Bounds on the spin states of two spin-1 ions joined by a ligand at 120°

The cluster has six orbitals and eight electrons, with model parameters in eV:
- ions A and B: orbitals d₁ and d₂ at ε = −7; U = 6, J = 1
- ligand L: orbitals x and y at ε = −6; U = 3, J = 0.6
Each atom has Σ εᵢnᵢ + U Σ nᵢ↑nᵢ↓, plus Kanamori's (U − 5J/2)nᵢnⱼ − 2J Sᵢ·Sⱼ + J(c†ᵢ↑c†ᵢ↓cⱼ↓cⱼ↑ + h.c.) for each pair of its orbitals. The hopping −t Σσ (c†ᵢσ cⱼσ + h.c.) has t = 0.69 for A(d₁)–L(x); t = −0.69 for B(d₁)–L(x); t = 0.4 for A(d₁)–L(y) and B(d₁)–L(y).

E(S) is this finite model's lowest energy with total spin S, measured from −34 eV, the rounded minimum without hopping. Which spin is lowest, and how much of the Hilbert space does a proof need?

Bounds are rounded outwards (lower ones down, upper ones up, after a tiny safety margin that can shift even round values). Differences and percentages come from the printed numbers.

Write n(s) for an atom with n electrons and spin s. The atomic multiplets used below are
- A and B: 1(1/2) at −7; 2(1) at −11; 2(0) at −9; 3(1/2) at −8
- L: 2(1) at −10.8; 2(0) at −9.6 and −8.4; 3(1/2) at −12; 4(0) at −12

Sort the states of spin S into classes by the multiplet on each atom, merging classes that differ by a symmetry of the bond pattern. If a state's parts have lengths xₖ, then ⟨H⟩ ≥ Σ fₖxₖ² − 2Σ τₖₗxₖxₗ, where fₖ is class k's atomic energy and τₖₗ, for l < k, is the norm of the hopping between two classes. So this comparison matrix's lowest eigenvalue bounds E(S) from below. H also conserves the parity of the electron count in each of {A(d₁), L(x), L(y), B(d₁)}, A(d₂) and B(d₂), so each parity sector can have its own matrix, and E(S) is at least the least of their bounds. Numerically a lowest state lies in (even, odd, odd) for S = 0, 1 and 2. There the matrix has eight classes for S = 0, eight classes for S = 1 and three classes for S = 2.

class | A L B | f | τ to earlier rows, S = 0 | τ to earlier rows, S = 1 | τ to earlier rows, S = 2 | x² at the bound, S = 0 | true weight
1 | 2(1) 4(0) 2(1) | 0 | – | – | – | 0.873 | 0.887
2 | 2(1) 4(0) 2(0) | 2 | no such state | – | no such state | – | –
3 | 3(1/2) 3(1/2) 2(1) | 3 | 1.13 to 1 | 1.13 to 1, 0.798 to 2 | 1.13 to 1 | 0.121 | 0.111
4 | 2(0) 4(0) 2(0) | 4 | – | no such state | no such state | 0.00002 | <10⁻⁵
5 | 3(1/2) 3(1/2) 2(0) | 5 | 1.13 to 4 | 0.798 to 2 | no such state | 0.0004 | 0.00004
6 | 3(1/2) 4(0) 1(1/2) | 7 | 0.977 to 3, 0.564 to 5 | 0.977 to 3, 0.564 to 5 | no such state | 0.002 | 0.0005
7 | 3(1/2) 2(1) 3(1/2) | 7.2 | 0.564 to 3, 0.977 to 5 | 0.977 to 3, 0.798 to 5 | 1.13 to 3 | 0.0008 | 0.0004
8 | 3(1/2) 2(0) 3(1/2) | 8.4 | 0.977 to 3, 0.564 to 5 | 0.977 to 3, 0.564 to 5 | no such state | 0.002 | 0.001
9 | 3(1/2) 2(0) 3(1/2) | 9.6 | 0.977 to 3, 0.564 to 5 | 0.977 to 3, 0.564 to 5 | no such state | 0.001 | 0.0003

With their entries unrounded, the matrices' lowest eigenvalues are at least −0.4197, −0.4713 and −0.3943. Next, keep all states below a cut in f. Alone they give an upper bound. Keeping their coupling to the rest, whose own block is replaced by floors from its comparison matrix, gives a lower bound. For S = 0 the cuts keep 1, 1, 29 and 66 of 105 states. The last row is a verified diagonalization, and the others took 0.3 s in all.

method | E(0) | E(1) | E(2)
classes by charge alone | ≥ −0.7955 | ≥ −0.6214 | ≥ −0.4009
classes by multiplet | ≥ −0.4299 | ≥ −0.5264 | ≥ −0.4009
classes by multiplet and parity | ≥ −0.4197 | ≥ −0.4713 | ≥ −0.3943
cut at 1 eV | [−0.420, 0.001] | [−0.472, 0.001] | [−0.395, 0.001]
cut at 3 eV | [−0.420, 0.001] | [−0.472, 0.001] | [−0.395, 0.001]
cut at 6 eV | [−0.3978, −0.3767] | [−0.3952, −0.3767] | [−0.3900, −0.3767]
cut at 10 eV | [−0.3978, −0.3977] | [−0.3952, −0.3951] | [−0.3900, −0.3899]
all states | [−0.39775, −0.39774] | [−0.39518, −0.39517] | [−0.38999, −0.38998]

For S = 0 the multiplet bound in the sector shown misses the last row's upper end by 0.02196 eV, or 5.5% of |E(0)|, which measures the gain from hopping. Making the true state's couplings between classes all negative changes nothing, so the slack comes from its parts not attaining the norms and floors. The ground state is a singlet, and the triplet is 2.56 to 2.58 meV higher. Given its upper bound, the rows down to the cut at 6 eV already exclude the other spins shown. Comparing the bounds by multiplet and parity with each other would wrongly favour S = 1. Successive intervals from S = 0 are in the ratio 1 : 2.02, where a Heisenberg coupling gives 1 : 2 and pure double exchange gives equal ones.

With every hopping scaled, the bound by multiplet and parity and a numerical eigenvector give these brackets.

factor | E(0) | E(1) | E(2) | width/|E(0)|
0.25 | [−0.02649, −0.02638] | [−0.02672, −0.02637] | [−0.02637, −0.02634] | 0.42%
0.5 | [−0.1058, −0.1041] | [−0.1093, −0.1039] | [−0.10393, −0.10357] | 1.6%
1.5 | [−0.932, −0.840] | [−1.137, −0.830] | [−0.826, −0.809] | 11%
2 | [−1.621, −1.394] | [−2.064, −1.371] | [−1.354, −1.320] | 16%